An electron and a repulsive charge in a spherical cavity: Temple and Lehmann bounds

In effective atomic units, H = −½∇² + 1/r acts in the 3D continuum region r < 8, with ψ = 0 at r = 8. Enclose E, the second level with ℓ = 3. Levels are counted within that sector.

Bounds, including intermediate ones, are rounded outwards (lower ones down, upper ones up). Gaps and percentages come from the printed numbers.

If E < ρ ≤ E₃, the third level, then (H − E)(H − ρ) ≥ 0. That gives Temple's E ≥ ⟨H⟩ − variance/(ρ − ⟨H⟩) whenever ⟨H⟩ < ρ. Since 1/r ≥ 0.125, and the third level without it is at least 1.465, E₃ ≥ 1.590. Take ρ = 1.59.

Put r = 8x and write the radial function as r³ f(x). On 0 < x < 1,
  Hf = [−x f″ − 8f′ + 16f]/(128x).
The measure is x⁸ dx, and f needs f(1) = 0. The first four basis functions are
  f₁ = 1 − x,  Hf₁ = (3/16)/x − 1/8
  f₂ = x − x²,  Hf₂ = −(1/16)/x + 17/64 − (1/8)x
  f₃ = x² − x³,  Hf₃ = −9/64 + (23/64)x − (1/8)x²
  f₄ = x³ − x⁴,  Hf₄ = −(15/64)x + (15/32)x² − (1/8)x³
i, j | ⟨fᵢ, fⱼ⟩ | ⟨fᵢ, Hfⱼ⟩ | ⟨Hfᵢ, Hfⱼ⟩
1, 1 | 1/495 | 7/5760 | 29/32256
1, 2 | 1/660 | 1/1056 | 2057/2580480
2, 2 | 1/858 | 49/63360 | 677/887040
1, 3 | 1/858 | 1/1320 | 197/270336
2, 3 | 1/1092 | 353/549120 | 299/405504
3, 3 | 1/1365 | 53/96096 | 6517/8785920
1, 4 | 1/1092 | 17/27456 | 23/33792
2, 4 | 1/1365 | 139/256256 | 2521/3514368
3, 4 | 1/1680 | 167/349440 | 1525/2050048
4, 4 | 1/2040 | 37/87360 | 11741/15375360

The 2×2 secular equation 3072ε² − 5696ε + 2249 = 0 has roots 0.57017 and 1.2840 (rounded up), so E ≤ 1.2840. Lehmann's vector, which maximizes the Temple bound, is near
  f = 4f₁ − 3f₂ = 4 − 7x + 3x²,
  Hf = (15/16)/x − 83/64 + (3/8)x,
with ⟨H⟩ = 3029/5312 ≈ 0.570218 and variance 0.003968. Subtracting 0.003968/1.020 ≈ 0.003890 gives E ≥ 0.56632.
The 3×3 secular equation 1572864ε³ − 6336512ε² + 7151872ε − 2306213 = 0 has roots 0.56803, 1.0880 and 2.3727 (rounded up), so E ≤ 1.0880. Lehmann's vector is near
  f = 20f₁ − 47f₂ + 26f₃ = 20 − 67x + 73x² − 26x³,
  Hf = (107/16)/x − 1193/64 + (487/32)x − (13/4)x²,
with ⟨H⟩ = 21645/19904 ≈ 1.08747 and variance 0.01779. Subtracting 0.01779/0.5025 ≈ 0.03540 gives E ≥ 1.0520.
The 4×4 secular equation ε⁴ − 7.437500ε³ + 17.26157ε² − 15.26695ε + 4.360881 ≈ 0 has roots 0.56773, 1.0821, 1.7644 and 4.0234 (rounded up), so E ≤ 1.0821. Lehmann's vector is near
  f = 15f₁ − 29f₂ + 5f₃ + 8f₄ = 15 − 44x + 34x² + 3x³ − 8x⁴,
  Hf = (37/8)/x − 329/32 + (227/64)x + (25/8)x² − x³,
with ⟨H⟩ = 315809/290880 ≈ 1.0857 and variance 0.01669. Subtracting 0.01669/0.5043 ≈ 0.0331 gives E ≥ 1.0526.

More polynomials close the gap, which is given relative to Δ = E₃ − E ≈ 0.649:
functions | Ritz upper | Temple with Ritz's vector | Lehmann lower | gap/Δ | seconds
2 | 1.29 | −1.93 | 0.56 | 1.1 | 0.002
3 | 1.088 | 1.051 | 1.053 | 0.054 | 0.003
4 | 1.083 | 0.988 | 1.054 | 0.045 | 0.004
5 | 1.07669 | 1.07562 | 1.07587 | 0.0013 | 0.005
7 | 1.076535 | 1.076520 | 1.076524 | 1.7e-5 | 0.006
9 | 1.076533572 | 1.076533467 | 1.076533511 | 9.4e-8 | 0.009

The lower bound that each floor gives, with four functions (the last is min Hψ/ψ for a polynomial with two nodes):
floor | ρ | Lehmann
potential's minimum | 1.59 | 1.0543
local energy | 1.725 | 1.0610
At ρ = 1.59, raising the lower bound from 1.054 to 1.076533511 closes 78% of the 4-function gap.

Local-energy bounds on the lowest level at four values of ℓ:
ℓ | lower | upper
0 | 0.32506 | 0.32507
1 | 0.37383 | 0.37384
2 | 0.45734 | 0.45735
3 | 0.56770 | 0.56771
So E lies above the lowest levels of ℓ = 0, 1, 2 and 3.